A stack of three layers of electrons and holes

Fermions with the Coulomb interaction fill parallel planes, each with density 1/(πr_s²) and a neutralizing background in that plane, with no tunnelling. In Hartree units, we bound the ground-state energy per particle, ε, for d = 6, 20 and 50.

Layer | Height z | Charge | r_s | Flavours | Principal masses
1 | 0 | −1 | 40 | 6 | 1, 5
2 | d | −1 | 20 | 2 | 1
3 | 2d | 1 | 20 | 2 | 1

Bounds on ε are rounded outwards (lower ones down, upper ones up). Gaps and the trial's gain come from the printed numbers.

A layer with ν flavours has kinetic energy at least t = 1/(ν m r_s²), and its Fermi sea has the exchange energy −8/(3π√ν r_s), with m the masses' geometric mean and exchange reduced by the ellipse. From above, each layer is independently a sea, a polarized sea or a crystal (a polarized determinant of Gaussians on a triangular lattice). Let x be its share of the particles.

Layer | Share x | t | Exchange | Best state | Kinetic | Potential
1 | 1/9 | 0.0000466 | −0.00833 | crystal | 0.00143 | −0.02627
2 | 4/9 | 0.00125 | −0.0300 | crystal | 0.00592 | −0.05065
3 | 4/9 | 0.00125 | −0.0300 | crystal | 0.00592 | −0.05065
So Σxt = 0.00112 and ε ≤ −0.0425.

From below (Onsager, Lieb–Narnhofer), smear each charge of layer i, and its background, over a ball of radius Rᵢ, and let zᵢⱼ be the layers' distances. By Newton's theorem that can only lower repulsion, and leaves attraction alone if Rᵢ + Rⱼ ≤ zᵢⱼ. The smeared energy is positive, once the self-energies 3x/(5R) are added. A sheet's potential is −2πn|z|, so unsmearing the backgrounds costs xᵢ⟨|zᵢⱼ + h − h′| − zᵢⱼ⟩/r_s,j² for each ordered pair of layers, h and h′ being heights in their balls. Within a layer that's 18xR/(35r_s²). For hollow shells 3/5 and 18/35 become 1/2 and 2/3.

d = 6 | 1 | 2 | 3
R | 9 | 3 | 3
R/r_s | 0.23 | 0.15 | 0.15
self-energy | 0.00741 | 0.08889 | 0.08889
own background | 0.00032 | 0.00171 | 0.00171
Opposite charges about touch for 1–3 (9 + 3 ≤ 12) and 2–3 (3 + 3 ≤ 6). The overlap 1–2 (9 + 3 > 6) costs 0.00013. So ε ≥ 0.00112 − 0.18519 − 0.00374 − 0.00013, which certifies −0.1880.

d = 20 | 1 | 2 | 3
R | 27.5 | 10 | 10
R/r_s | 0.69 | 0.50 | 0.50
self-energy | 0.00242 | 0.02667 | 0.02667
own background | 0.00098 | 0.00571 | 0.00571
Opposite charges about touch for 2–3 (10 + 10 ≤ 20). The overlap 1–2 (27.5 + 10 > 20) costs 0.00028. So ε ≥ 0.00112 − 0.05576 − 0.01240 − 0.00028, which certifies −0.0674.

d = 50 | 1 | 2 | 3
R | 42 | 22 | 22
R/r_s | 1.1 | 1.1 | 1.1
self-energy | 0.00159 | 0.01212 | 0.01212
own background | 0.00150 | 0.01257 | 0.01257
The overlap 1–2 (42 + 22 > 50) costs 0.00001. So ε ≥ 0.00112 − 0.02583 − 0.02664 − 0.00001, which certifies −0.0514.

ε ≥ | d = 6 | d = 20 | d = 50
equal shells | −0.1702 (R = 3) | −0.0642 (R = 10) | −0.0542 (R = 18.1)
unequal shells | −0.1585 | −0.0621 | −0.0535
unequal balls | −0.1880 | −0.0674 | −0.0514
best gap/0.0436, the trial's gain over Σxt | 266% | 45% | 20%